Casimir bounds for spins 1/2 on a trivalent cage of 2 triangles, 4 quadrilaterals, 2 hexagons and 2 heptagons

All 16 sites have spin s = 1/2. H = Σ J Sᵢ·Sⱼ over 24 bonds:
J = 2 on 1–4, 7–14, 8–9, 9–10, 9–16, 10–11, 10–16, 12–13, 13–14, 13–15, 14–15
J = −1 on 1–2, 1–6, 2–3, 2–12, 3–4, 3–11, 4–5, 5–6, 5–8, 6–7, 7–8, 11–12, 15–16
Bound E₀, the lowest of its 65,536 energies, by splitting H into solvable pieces.

Bounds are rounded outwards (lower ones down, upper ones up). Gaps, the slack and its shares come from the printed numbers.

If H is a sum of pieces, E₀ is at least the sum of their lowest eigenvalues. S(A) sums the spins on the sites A, so S(A)² = Σ s(s+1) + 2Σ Sᵢ·Sⱼ. Two such spins of sizes a and b, coupled to c (written a ⊗ b → c), have S(A)·S(B) = [c(c+1) − a(a+1) − b(b+1)]/2. Images are under the 4 symmetries generated by (2 6)(3 5)(7 12)(8 11)(9 10)(13 14) and (1 4)(2 5)(3 6)(7 11)(8 12)(9 13)(10 14)(15 16).

Minimizing each bond, E₀ ≥ −13×(1/2)×(1/2) − 11×2×(1/2)×(1/2 + 1) = −19.75. That would need S₉·S(8,10,16) = −3×0.75 = −2.25, below its minimum −1.25.

A star is a site with some of its neighbours. A linear program shares the couplings among stars:
  S₉·S(8,10,16) ≥ −(1/2)×(3/2 + 1) = −1.25; likewise S₁₀·S(9,11,16), S₁₃·S(12,14,15) and S₁₄·S(7,13,15)
  S₉·S(8,16) ≥ −(1/2)×(1 + 1) = −1; likewise S₁₀·S(11,16), S₁₃·S(12,15) and S₁₄·S(7,15)
  −S₁·S₂ ≥ −(1/2)×(1/2) = −0.25; likewise S₁·S₆, S₃·S₄ and S₄·S₅
  2 S₁·S₄ ≥ −2×(1/2)×(1/2 + 1) = −1.5
  −S₂·S₃ ≥ −(1/2)×(1/2) = −0.25; likewise S₅·S₆
  −S₂·S₁₂ ≥ −(1/2)×(1/2) = −0.25; likewise S₃·S₁₁, S₅·S₈ and S₆·S₇
  −S₇·S₈ ≥ −(1/2)×(1/2) = −0.25; likewise S₁₁·S₁₂
  −S₁₅·S₁₆ ≥ −(1/2)×(1/2) = −0.25
Pairs in several pieces get their full J: 2×1 = 2 on 7–14, 9–10, 9–16 (and pairs equivalent by symmetry). So E₀ ≥ −4×1.25 − 4×1 − 4×0.25 − 1.5 − 2×0.25 − 4×0.25 − 2×0.25 − 0.25 = −13.75. Triangles such as S(9,10,16)² gain nothing. Bicliques such as S(1,3)·S(2,4) gain nothing.

Any state's mean energy bounds E₀ from above. A collinear state with 4…8, 10, 13 down frustrates 1–6, 3–4, 9–16, 14–15 and gives −9×0.5 − 11×0.25 + 2×0.25 + 2×0.5 = −5.75. In a coupled state Sᵢ acts as gᵢS(A) (projection theorem), with g = 1 at first. Joining A to B adds the energy K times the product S(A)·S(B), where K = Σ J gᵢgⱼ over the bonds between them:
  Align S(2,3,5,6) to 2: g = 1/4, inner bonds −2×1×0.25 = −0.5.
  Align S(7,15) to 1: g = 1/2.
  Align S(8,16) to 1: g = 1/2.
  S₁₀ with S₁₁, 1/2 ⊗ 1/2 → 0: product (0 − 0.75 − 0.75)/2 = −0.75, K = 2, energy −1.5.
  S₁ with S₄, 1/2 ⊗ 1/2 → 0: product (0 − 0.75 − 0.75)/2 = −0.75, K = 2, energy −1.5.
  S₁₂ with S₁₃, 1/2 ⊗ 1/2 → 0: product (0 − 0.75 − 0.75)/2 = −0.75, K = 2, energy −1.5.
  S(7,15) with S₁₄, 1 ⊗ 1/2 → 1/2: product (0.75 − 2 − 0.75)/2 = −1, K = 2×2×(1/2) = 2, energy −2; g scales by (2 − 1)/0.75 = 4/3 and −1/3.
  S(8,16) with S₉, 1 ⊗ 1/2 → 1/2: product (0.75 − 2 − 0.75)/2 = −1, K = 2×2×(1/2) = 2, energy −2; g scales by (2 − 1)/0.75 = 4/3 and −1/3.
  S(2,3,5,6) with S(8,9,16), 2 ⊗ 1/2 → 5/2: product (8.75 − 6 − 0.75)/2 = 1, K = −1×(1/4)×(2/3) = −1/6, energy −1/6; g scales by (6 + 1)/8.75 = 4/5 and 1/5.
  S(2,3,5,6,8,9,16) with S(7,14,15), 5/2 ⊗ 1/2 → 3: product (12 − 8.75 − 0.75)/2 = 1.25, K = −1×(1/5)×(2/3) − 2×1×(2/15)×(2/3) = −14/45, energy −7/18.
So E₀ ≤ −0.5 − 3×1.5 − 2×2 − 1/6 − 7/18 = −86/9, with S = 3 carried by S(2,3,5…9,14,15,16).

method | certified E₀ | relative gap to −10.512
24 bonds | ≥ −19.750 | 88%
+ 64 stars | ≥ −13.750 | 31%
+ 2 triangles | ≥ −13.750 | 31%
+ 4 bicliques | ≥ −13.750 | 31%
+ mixtures of S(A)², S(B)², S(A)·S(B) on pairs, ≤ 6 connected sites, stars or bicliques (0.3 s) | ≥ −11.984 | 14%
SDP, ⟨O†O⟩ ≥ 0 for O linear in the spins (37 moments, <0.1 s) | ≥ −19.529 | 86%
SDP, O quadratic (1465 moments, 3 s) | ≥ −10.608 | 0.91%
collinear | ≤ −5.750 | 45%
coupled | ≤ −9.555 | 9.1%
matrix-product state (64 multiplets kept, S = 3, 1 s) | ≤ −10.512 | 0

Uncertified ⟨Sᵢ·Sⱼ⟩, averaged over images, in the matrix-product state (coupled state in brackets): 0.088 (0.000) on 1–2, −0.693 (−0.750) on 1–4, 0.219 (0.250) on 2–3, 0.167 (0.083) on 2–12, 0.127 (0.056) on 7–8, −0.596 (−0.625) on 7–14, −0.009 (0.000) on 9–10, −0.304 (−0.250) on 9–16, 0.173 (0.111) on 15–16. The last split's slack, −10.512 + 13.75 = 3.238, divides among its pieces by how far their means in that state (from unrounded correlations) exceed their minima:
piece | mean | minimum | share with images
S₉·S(8,10,16) | −0.91 | −1.25 | 42%
−S₁·S₂ | −0.088 | −0.25 | 20%
S₉·S(8,16) | −0.901 | −1 | 12%
−S₂·S₁₂ | −0.167 | −0.25 | 10%
−S₇·S₈ | −0.13 | −0.25 | 7%
2 S₁·S₄ | −1.39 | −1.5 | 3%
−S₁₅·S₁₆ | −0.173 | −0.25 | 2%
−S₂·S₃ | −0.219 | −0.25 | 2%
Rounding makes the shares total 98%.